Four protons and five neutrons in the 0h11/2 shell with pairing and a quadrupole force: bounds on the lowest I = 25/2, T = 1/2 level

Four protons and five neutrons occupy one j = 11/2 orbit, a finite basis of 24 states. In MeV,
H = −2 n₀ − 0.92 n₁ − 0.76 n₂ − 0.53 n₃ − 0.27 n₄ + 0.01 n₅ + 0.26 n₆ + 0.44 n₇ + 0.51 n₈ + 0.4 n₉ + 0.05 n₁₀ − 0.6 n₁₁,
where n_J counts the pairs of angular momentum J = 0, …, 11 (isospin 1 for even J, 0 for odd). The pair energies are those of a quadrupole–quadrupole attraction, rounded, with a further 1 MeV of attraction for J = 0. Bound E, the lowest of the 489 levels with total spin I = 25/2 and isospin T = 1/2.

Bounds are rounded outwards (lower ones down, upper ones up), and the certificate's collected terms down. Gaps and percentages come from the printed numbers.

⟨H⟩ depends only on the mean n_J ≥ 0, so minimizing it under any conditions that every state obeys bounds E from below. There are 9·8/2 = 36 pairs, so E ≥ 36·(−2) = −72. Written as a sum over pairs, T² fixes Y = n₀ + n₂ + n₄ + n₆ + n₈ + n₁₀ at T(T + 1)/2 + 3·9·7/8 = 24. Likewise I² fixes X = 2 n₁ + 6 n₂ + 12 n₃ + 20 n₄ + 30 n₅ + 42 n₆ + 56 n₇ + 72 n₈ + 90 n₉ + 110 n₁₀ + 132 n₁₁ at I(I + 1) + 9·7·j(j + 1) = 675/4 + 9009/4 = 2421. These sum rules give −39.61, at n₀ ≈ 16.39, n₁₀ ≈ 7.61 and n₁₁ = 12.

The square of the rank-k multipole operator (k = 2, …, 11) can't be negative. Recoupled into pairs, it is G_k = 9 + 2 Σ R_k(J) n_J ≥ 0, with R_k(J) = −12(−1)^J{11/2 11/2 J; 11/2 11/2 k} (a 6j symbol). The isovector one (k ≥ 1) is G′_k = 27 + 2 (Σ_(J even) − 3 Σ_(J odd)) R_k(J) n_J ≥ 0. The SO(5) quasi-spin Casimir gives n₀ = [(9 − v)(21 − v)/4 + t(t + 1) − 3/4]/12 at seniority v and reduced isospin t. State counting allows (v, t) = (3, 1/2), (5, 5/2), (5, 3/2), (5, 1/2) and (7, 3/2), with n₀ = 9/4, 2, 19/12, 4/3 and 5/6, and two more, down to 0, so n₀ ≤ 9/4.

Of these 22 inequalities the minimum violates twelve. Each step imposes the violated one that raises the bound most. Only the closest runners-up are named, and bounds come from the unrounded minima.
1. Imposing n₀ ≤ 9/4 gives E ≥ −22.73, at n₀ = 9/4, n₂ ≈ 14.96, n₁₀ ≈ 6.79 and n₁₁ = 12. In its place, G₅ (which was −27) would give −25.14, G₃ (which was −22) would give −26.70 and G₁₁ (which was −24) would give −27.28.
2. G₁₁ = 9 − (1352078 n₀ − 1144066 n₁ + 817190 n₂ − 490314 n₃ + 245157 n₄ − 100947 n₅ + 33649 n₆ − 8855 n₇ + 1771 n₈ − 253 n₉ + 23 n₁₀ − n₁₁)/676039 is −13.6 there. Imposing G₁₁ ≥ 0 gives E ≥ −19.80, at n₀ = 9/4, n₁ ≈ 4.24, n₂ ≈ 9.66, n₁₀ ≈ 12.09 and n₁₁ ≈ 7.76. In its place, G′₁ (which was −59) would give −19.95, G′₃ (which was −25) would give −20.37 and G₃ (which was −8.5) would give −20.39.
3. G₃ = 9 − (6006 n₀ + 4998 n₁ + 3198 n₂ + 1006 n₃ − 1058 n₄ − 2450 n₅ − 2730 n₆ − 1722 n₇ + 294 n₈ + 2358 n₉ + 2574 n₁₀ − 2178 n₁₁)/3003 is −17.6 there. Imposing G₃ ≥ 0 gives E ≥ −17.57, at n₀ = 9/4, n₁ ≈ 2.21, n₂ ≈ 3.95, n₄ ≈ 9.53, n₁₀ ≈ 8.27 and n₁₁ ≈ 9.79. In its place, G′₁₁ (which was −11) would give −18.07.
4. G′₁ = 27 − (286 n₀ − 834 n₁ + 262 n₂ − 714 n₃ + 206 n₄ − 498 n₅ + 118 n₆ − 186 n₇ − 2 n₈ + 222 n₉ − 154 n₁₀ + 726 n₁₁)/143 is −26.4 there. Imposing G′₁ ≥ 0 gives E ≥ −15.20, at n₀ = 9/4, n₁ ≈ 3.07, n₃ ≈ 1.03, n₄ ≈ 11.47, n₁₀ ≈ 10.28 and n₁₁ ≈ 7.90. In its place, G′₂ (which was −6.0) would give −16.26.
5. G′₂ = 27 + (10010 n₀ − 27510 n₁ + 7562 n₂ − 15990 n₃ + 2690 n₄ + 210 n₅ − 2590 n₆ + 13314 n₇ − 5110 n₈ + 12090 n₉ − 550 n₁₀ − 18150 n₁₁)/5005 is −12.3 there. Imposing G′₂ ≥ 0 gives E ≥ −14.81, at n₀ = 9/4, n₂ ≈ 2.863, n₃ ≈ 3.688, n₄ ≈ 8.164, n₅ ≈ 0.7875, n₁₀ ≈ 10.723 and n₁₁ ≈ 7.524. In its place, G₇ (which was −3.7) would give −15.11.
6. G₄ = 9 + (6006 n₀ + 4326 n₁ + 1614 n₂ − 1058 n₃ − 2593 n₄ − 2345 n₅ − 525 n₆ + 1659 n₇ + 2373 n₈ + 333 n₉ − 2871 n₁₀ + 1089 n₁₁)/3003 is −1.45 there. Imposing G₄ ≥ 0 gives E ≥ −14.58, at n₀ = 9/4, n₁ ≈ 1.40, n₂ ≈ 2.46, n₃ ≈ 1.23, n₄ ≈ 8.63, n₅ ≈ 1.89, n₁₀ ≈ 10.66 and n₁₁ ≈ 7.48. In its place, G′₃ (which was −1.5) would give −14.68.
7. G₇ = 9 − (461890 n₀ + 100130 n₁ − 204782 n₂ − 132430 n₃ + 127585 n₄ + 135185 n₅ − 114855 n₆ − 107031 n₇ + 182055 n₈ − 102985 n₉ + 27775 n₁₀ − 3025 n₁₁)/230945 is −0.28 there. Imposing G₇ ≥ 0 gives E ≥ −14.58, at n₀ = 9/4, n₁ ≈ 1.32, n₂ ≈ 2.51, n₃ ≈ 1.37, n₄ ≈ 8.53, n₅ ≈ 1.83, n₆ ≈ 0.0545, n₁₀ ≈ 10.65 and n₁₁ ≈ 7.48.
Now all 22 hold, and G₁₁ is no longer tight. For a certificate, subtract the conditions with rounded multipliers, collect terms, and give all 36 pairs the lowest coefficient:
H ≥ H − 1.018 (9/4 − n₀) − 0.4512 G₃ − 0.1387 G′₁ − 0.05888 G′₂ − 0.1646 G₄ − 0.00301 G₇ − 0.6597 (Y − 24) − 0.006317 (X − 2421)
≥ 17.9318 − 0.9029 n₀ − 0.9028 n₁ − 0.9031 n₂ − 0.9029 n₃ − 0.9031 n₄ − 0.9029 n₅ − 0.9030 n₆ − 0.6019 n₇ − 0.6299 n₈ + 0.2392 n₉ − 0.9030 n₁₀ − 0.9032 n₁₁
≥ 17.9318 − 36·0.9032 ≥ −14.59. The unrounded certificate, which isn't printed, proves the stronger −14.58.
Leaving out one group at a time, the linear program falls to −17.57 without the G′_k, to −17.30 without the odd-rank G_k, to −15.45 without seniority and to −14.68 without the even-rank G_k.

Trial states in this sector bound E from above. One of greatest G₂, with n_J ≈ 0.85, 0.76, 3.57, 1.51, 4.70, 1.42, 3.32, 1.03, 3.16, 1.60, 8.40, 5.69, gives E ≤ −6.58. The best I = 25/2, T = 1/2 vector in 6,501 determinants (0.2 s), with n_J ≈ 1.07, 0.74, 3.24, 1.50, 4.81, 1.42, 3.26, 1.06, 3.24, 1.66, 8.38, 5.63, gives E ≤ −6.69. The best vector's excess of 7.90 MeV over −14.59 comes from the certificate's terms (multiplier times value in the unrounded state), led by 1.1424·1.66 for n₉ (24%), 0.4512·3.36 for G₃ (19%), 1.018·1.18 for (9/4 − n₀) (15%), 0.2733·3.24 for n₈ (11%) and 0.1646·4.95 for G₄ (10%).

For O of the form a†a†a† (T1) or a†a†a (T2), the three-body terms of O†O + OO† ≥ 0 cancel, which leaves 61 matrix conditions on the n_J, of size ≤ 12. Step 7 violates 27, above all T2 at rank 7/2 and isospin 1/2. That one implies 2 n₀ − n₁ + 26 n₂ + n₃ + 5 n₄ − 10 n₅ + 20 n₆ + 28 n₇ + 7 n₈ + 82 n₉ − 16 n₁₀ − 23 n₁₁ ≥ 0, where step 7 has −247, and this cut alone gives −12.71. With all 61, a minimum (uncertified) has n_J ≈ 2.22, 0.83, 2.42, 1.49, 5.22, 1.35, 2.97, 0.73, 2.31, 1.64, 8.86, 5.96.
conditions | E ≥ | gap | time
sum rules | −39.61 | 437% | <1 ms
linear program | −14.58 | 105% | 4 ms
+ T1 | −12.90 | 82% | 30 ms
+ T2 | −9.43 | 36% | 90 ms
Gaps to the upper bound are shares of the 7.54 MeV of binding below 0.85, the mean energy of all T = 1/2 states. So −9.43 ≤ E ≤ −6.69 MeV, with the lower bound from the T2 row, whose own certificate isn't printed.

For 9 nucleons and I = 25/2, each isospin has its own value of Y, and so its own two lower bounds and upper bound:
T | levels | linear program | + T1, T2 | E ≤
1/2 | 489 | −14.58 | −9.43 | −6.69
3/2 | 404 | −13.34 | −8.26 | −5.33
5/2 | 131 | −11.06 | −6.28 | −2.91
7/2 | 17 | −6.73 | −3.32 | −0.19
The best trial state has T = 1/2, but these figures don't exclude T = 3/2 as the lowest.